An electron in a nanocrystal of tetrahedral symmetry with 24 facets

In nm, the crystal is cut out by x + y ≤ 4 and 2x + y + z ≤ 7, with their images under permutations of x, y and z and changes of two signs. Bound the lowest eigenvalue λ of the continuum −∇² with hard walls, and the confinement energy 38.1λ/m meV for an effective mass of m = 0.067 electron masses.

Bounds are rounded outwards (lower ones down, upper ones up). Gaps, percentages and energies in meV come from the printed bounds.

facet | copies | corners | area | distance from (0, 0, 0) | copies×area/distance
x + y = 4 | 12 | (2, 2, −2), (1/2, 7/2, −1/2), (2, 2, 1), (7/2, 1/2, −1/2) | 9√2/2 | 2√2 | 27
2x + y + z = 7 | 12 | (7/2, −1/2, 1/2), (7/2, 1/2, −1/2), (2, 2, 1), (7/4, 7/4, 7/4), (2, 1, 2) | 13√6/8 | 7√6/6 | 117/7

The volume is 72 + 91/2 = 235/2, and a ball of that volume has a lower level (Faber–Krahn), so λ ≥ 1.069. A trial state that is constant on scaled copies of the surface gives λ ≤ π²Σ(area/distance)/(3×volume) ≈ π²×43.714/(3×117.50), at most 1.224.

The section at height z or −z has the area S = 30 − 4z² for 0 ≤ z ≤ 1/2, 30 − 4z² for 1/2 ≤ z ≤ 1, 94/3 − 8z/3 − 8z²/3 for 1 ≤ z ≤ 7/4, 15 + 16z − 8z² for 7/4 ≤ z ≤ 2 and 63 − 32z + 4z² for 2 ≤ z ≤ 7/2. By Faber–Krahn in the plane it costs at least V = (2.4048255…)²π/S, so the lowest level of −f″ + Vf is a lower bound. With each slab's least V, integrate −f″ + Vf = 0.972f downwards from f(7/2) = 0:

down to z | largest S | V ≥ | −f′/f
3.4 | 0.4400 | 41.2 | 11.3
3.2 | 1.560 | 11.6 | 4.41
3 | 3.000 | 6.05 | 2.94
2.8 | 4.760 | 3.81 | 2.22
2.6 | 6.840 | 2.65 | 1.78
2.4 | 9.240 | 1.96 | 1.46
2.2 | 11.96 | 1.51 | 1.22
2 | 15.00 | 1.21 | 1.02
1.8 | 17.88 | 1.01 | 0.851
1.6 | 20.24 | 0.897 | 0.714
1.4 | 22.37 | 0.812 | 0.597
1.2 | 24.29 | 0.747 | 0.493
1 | 26.00 | 0.698 | 0.398
0.8 | 27.44 | 0.662 | 0.311
0.6 | 28.56 | 0.636 | 0.229
0.4 | 29.36 | 0.618 | 0.151
0.2 | 29.84 | 0.608 | 0.076
0 | 30.00 | 0.605 | 0.0020

With no node and f still growing at the middle, λ ≥ 0.972. Among states even under x ↔ y and x ↔ −y, Liu's Crouzeix–Raviart bound (10490 faces) puts the first two levels above 1.02 and 1.94. Given the second, Lehmann–Goerisch turns each Ritz upper bound into a lower one, here with polynomials on 60 tetrahedra:

degree | functions | lower | upper | gap/upper | time
2 | 75 | 1.065 | 1.135 | 6.2% | 10 ms
3 | 258 | 1.1022 | 1.1056 | 0.31% | 30 ms
4 | 618 | 1.10378 | 1.10453 | 0.068% | 70 ms
6 | 2109 | 1.10418 | 1.10432 | 0.013% | 0.4 s

With 1.10418 ≤ λ ≤ 1.10432, the energy is 627.899 to 627.979 meV, of which Faber–Krahn proves 97% and the slices 88%. The lowest level that is odd under x ↔ y lies in [2.2473, 2.2507], by the same method, so it is 649.9 to 652.0 meV higher.